Borromean windows of AAABC and its parts, in Morse wells

Particles move in the three-dimensional continuum at zero total momentum, with H = Σkᵢpᵢ² + gΣxᵢⱼ v(rᵢⱼ), p = −i∇ and v(r) = 3 exp(−2r) − exp(−r). Here k = ħ²/2m is 1 for A, 1/2 for B and 1/5 for C, and x is 1.1 for AA, 1 for AB, 0.8 for AC and 0.47 for BC. Like particles are bosons. For AAA, AAB, AAC, ABC, AAAB, AAAC, AABC and AAABC, numbered as written, bound the critical g above which H has negative spectrum. Which can be bound while none of their parts is?

Bounds are rounded outwards (lower ones down, upper ones up), which can only narrow a proved window. The table's ratios come from the printed bounds, and are also rounded outwards.

Counting nodes at zero energy shows that p² + gv first binds at g₀ ∈ [3.1332, 3.1333]. So a pair binds at g₀(kᵢ + kⱼ)/x, which is in [5.696, 5.697] for AA, [4.699, 4.700] for AB, [4.699, 4.700] for AC and [4.666, 4.667] for BC.
If the kinetic energy T is at least Σaᵢⱼpᵢⱼ², with each pᵢⱼ conjugate to rᵢⱼ, then H ≥ 0 for g ≤ g₀ min(a/x). The naive shares (kᵢ + kⱼ)/(number of bodies − 1) drop each pair's overall motion, and Hall and Post's (kᵢ + kⱼ)(mᵢ + mⱼ)/Σm do not. Better still, take a simplex with squared edges Dᵢⱼ, put (Dⱼₗ − Dᵢₗ)/2Dᵢⱼ of each spectator's pₗ into pᵢⱼ, match T whenever pᵢ = −pⱼ and the rest vanish, and tune D until a is nearly proportional to x. Shares and their equations are exact rationals, used unrounded, and decimals of a/x are rounded down. In the other direction, a trial state has negative energy above g = ⟨T⟩/⟨−Σxv⟩.

AAA. For AA, the naive a/x = 10/11 gives 2.848, and Hall and Post's 40/33 gives 3.797.

AAB. For AA and AB, the naive a/x = (10/11, 3/4) gives 2.349, and Hall and Post's (10/11, 9/8) gives 2.848. Edges D₁₂ = 30 and D₁₃ = 24 give p₁₂ = (p₁ − p₂)/2 and p₁₃ = (p₁ − p₃)/2 − (1/8)p₂. Matching needs
a₁₂ + (25/32) a₁₃ = 2
(1/4) a₁₂ + (73/64) a₁₃ = 3/2
so T = (142/121) p₁₂² + (128/121) (p₁₃² + p₂₃²). Now a/x ≥ (1.066, 1.057), and nothing binds up to 3.311.

AAC. For AA and AC, the naive a/x = (10/11, 3/4) gives 2.349, and Hall and Post's (0.5194, 9/7) gives only 1.627. Edges D₁₂ = 17 and D₁₃ = 12 give p₁₂ = (p₁ − p₂)/2 and p₁₃ = (p₁ − p₃)/2 − (5/24)p₂. Matching needs
a₁₂ + 1.0035 a₁₃ ≈ 2
(1/4) a₁₂ + 1.0851 a₁₃ ≈ 1.2
so T ≈ 1.158 p₁₂² + 0.8391 (p₁₃² + p₂₃²). Now a/x ≥ (1.052, 1.048), and nothing binds up to 3.283.

ABC. For AB, AC and BC, the naive a/x = (3/4, 3/4, 35/47) gives 2.333, and Hall and Post's (9/16, 9/8, 1.303) gives only 1.762. Edges D₁₂ = 54, D₁₃ = 47 and D₂₃ = 37 give p₁₂ = (p₁ − p₂)/2 − (5/54)p₃, p₁₃ = (p₁ − p₃)/2 − (17/94)p₂ and p₂₃ = (p₂ − p₃)/2 − (7/74)p₁. Matching needs
a₁₂ + 0.4636 a₁₃ + 0.3535 a₂₃ ≈ 1.5
0.3512 a₁₂ + a₁₃ + 0.1644 a₂₃ ≈ 1.2
0.1660 a₁₂ + 0.1019 a₁₃ + a₂₃ ≈ 0.7
so T ≈ 0.9754 p₁₂² + 0.7821 p₁₃² + 0.4584 p₂₃². Now a/x ≥ (0.9753, 0.9776, 0.9754), and nothing binds up to 3.055.

AAAB. For AA and AB, the naive a/x = (20/33, 1/2) gives 1.566, and Hall and Post's (8/11, 9/10) gives 2.278. Edges D₁₂ = 44 and D₁₄ = 35 give p₁₂ = (p₁ − p₂)/2 and p₁₄ = (p₁ − p₄)/2 − (9/70)(p₂ + p₃). Matching needs
(3/2) a₁₂ + 0.7902 a₁₄ ≈ 2
(1/2) a₁₂ + 1.2759 a₁₄ ≈ 1.5
so T ≈ 0.8998 (p₁₂² + p₁₃² + p₂₃²) + 0.8230 (p₁₄² + p₂₄² + p₃₄²). Now a/x ≥ (0.8179, 0.8230), and nothing binds up to 2.562.

AAAC. For AA and AC, the naive a/x = (20/33, 1/2) gives 1.566, and Hall and Post's (5/11, 9/8) gives only 1.424. Edges D₁₂ = 10 and D₁₄ = 7 give p₁₂ = (p₁ − p₂)/2 and p₁₄ = (p₁ − p₄)/2 − (3/14)(p₂ + p₃). Matching needs
(3/2) a₁₂ + (50/49) a₁₄ = 2
(1/2) a₁₂ + (57/49) a₁₄ = 6/5
so T = (108/121) (p₁₂² + p₁₃² + p₂₃²) + (392/605) (p₁₄² + p₂₄² + p₃₄²). Now a/x ≥ (0.8114, 0.8099), and nothing binds up to 2.537.

AABC. For AA, AB, AC and BC, the naive a/x = (20/33, 1/2, 1/2, 0.4964) gives 1.555, and Hall and Post's (0.4040, 1/2, 1, 1.158) gives only 1.265. Edges D₁₂ = 103, D₁₃ = 84, D₁₄ = 73 and D₃₄ = 55 give p₁₂ = (p₁ − p₂)/2, p₁₃ = (p₁ − p₃)/2 − (19/168)p₂ − (3/28)p₄, p₁₄ = (p₁ − p₄)/2 − (15/73)p₂ − (29/146)p₃ and p₃₄ = (p₃ − p₄)/2 − (1/10)(p₁ + p₂). Matching needs
a₁₂ + 0.7518 a₁₃ + 0.9954 a₁₄ ≈ 2
(1/4) a₁₂ + 1.1497 a₁₃ + 0.4881 a₁₄ + (9/25) a₃₄ ≈ 1.5
(1/4) a₁₂ + 0.3687 a₁₃ + 1.0867 a₁₄ + (4/25) a₃₄ ≈ 1.2
0.3087 a₁₃ + 0.1816 a₁₄ + a₃₄ ≈ 0.7
so T ≈ 0.8303 p₁₂² + 0.7558 (p₁₃² + p₂₃²) + 0.6043 (p₁₄² + p₂₄²) + 0.3569 p₃₄². Now a/x ≥ (0.7548, 0.7558, 0.7553, 0.7594), and nothing binds up to 2.364.

AAABC. For AA, AB, AC and BC, the naive a/x = (5/11, 3/8, 3/8, 0.3723) gives 1.166, and Hall and Post's (4/11, 9/20, 9/10, 49/47) gives only 1.139. Edges D₁₂ = 131, D₁₄ = 106, D₁₅ = 92 and D₄₅ = 68 give p₁₂ = (p₁ − p₂)/2, p₁₄ = (p₁ − p₄)/2 − (25/212)(p₂ + p₃) − (6/53)p₅, p₁₅ = (p₁ − p₅)/2 − (39/184)(p₂ + p₃) − (19/92)p₄ and p₄₅ = (p₄ − p₅)/2 − (7/68)(p₁ + p₂ + p₃). Matching needs
(3/2) a₁₂ + 0.7637 a₁₄ + 1.0138 a₁₅ ≈ 2
(1/2) a₁₂ + 1.2920 a₁₄ + 0.4992 a₁₅ + 0.3635 a₄₅ ≈ 1.5
(1/2) a₁₂ + 0.3761 a₁₄ + 1.1659 a₁₅ + 0.1577 a₄₅ ≈ 1.2
0.4488 a₁₄ + 0.2584 a₁₅ + a₄₅ ≈ 0.7
so T ≈ 0.6798 (p₁₂² + p₁₃² + p₂₃²) + 0.6238 (p₁₄² + p₂₄² + p₃₄²) + 0.4970 (p₁₅² + p₂₅² + p₃₅²) + 0.2916 p₄₅². Now a/x ≥ (0.6180, 0.6238, 0.6213, 0.6203), and nothing binds up to 1.936.

Sums of correlated Gaussians (their number and time in brackets) give upper bounds. The last column is the critical g relative to the g at which one of the cluster's pairs first binds, so it is at most 1.
cluster | critical g ≥ | ≤, small basis | ≤, large basis | ratio
AAA | 3.797 | 4.577 (8, 0.4 s) | 4.547 (32, 4.9 s) | [0.666, 0.799]
AAB | 3.311 | 4.028 (8, 0.2 s) | 3.974 (32, 1.4 s) | [0.704, 0.846]
AAC | 3.283 | 3.994 (8, 0.1 s) | 3.943 (32, 1.9 s) | [0.698, 0.840]
ABC | 3.055 | 3.774 (8, 0.1 s) | 3.674 (32, 0.8 s) | [0.654, 0.788]
AAAB | 2.562 | 3.341 (6, 0.4 s) | 3.278 (28, 6.7 s) | [0.545, 0.698]
AAAC | 2.537 | 3.306 (6, 0.4 s) | 3.242 (28, 7.3 s) | [0.539, 0.690]
AABC | 2.364 | 3.077 (10, 0.4 s) | 3.024 (48, 7.4 s) | [0.506, 0.649]
AAABC | 1.936 | 2.629 (6, 0.6 s) | 2.568 (28, 14 s) | [0.414, 0.551]
AAA is bound with no bound part for 4.547 < g ≤ 5.696. AAB is bound with no bound part for 3.974 < g ≤ 4.699. AAC is bound with no bound part for 3.943 < g ≤ 4.699. ABC is bound with no bound part for 3.674 < g ≤ 4.666. AAAB is bound with no bound part for 3.278 < g ≤ 3.311. AAAC is bound with no bound part for 3.242 < g ≤ 3.283. AABC is bound with no bound part for 3.024 < g ≤ 3.055. AAABC has negative spectrum before any pair does, but AABC is only excluded up to 2.364, so which of them binds first is undecided.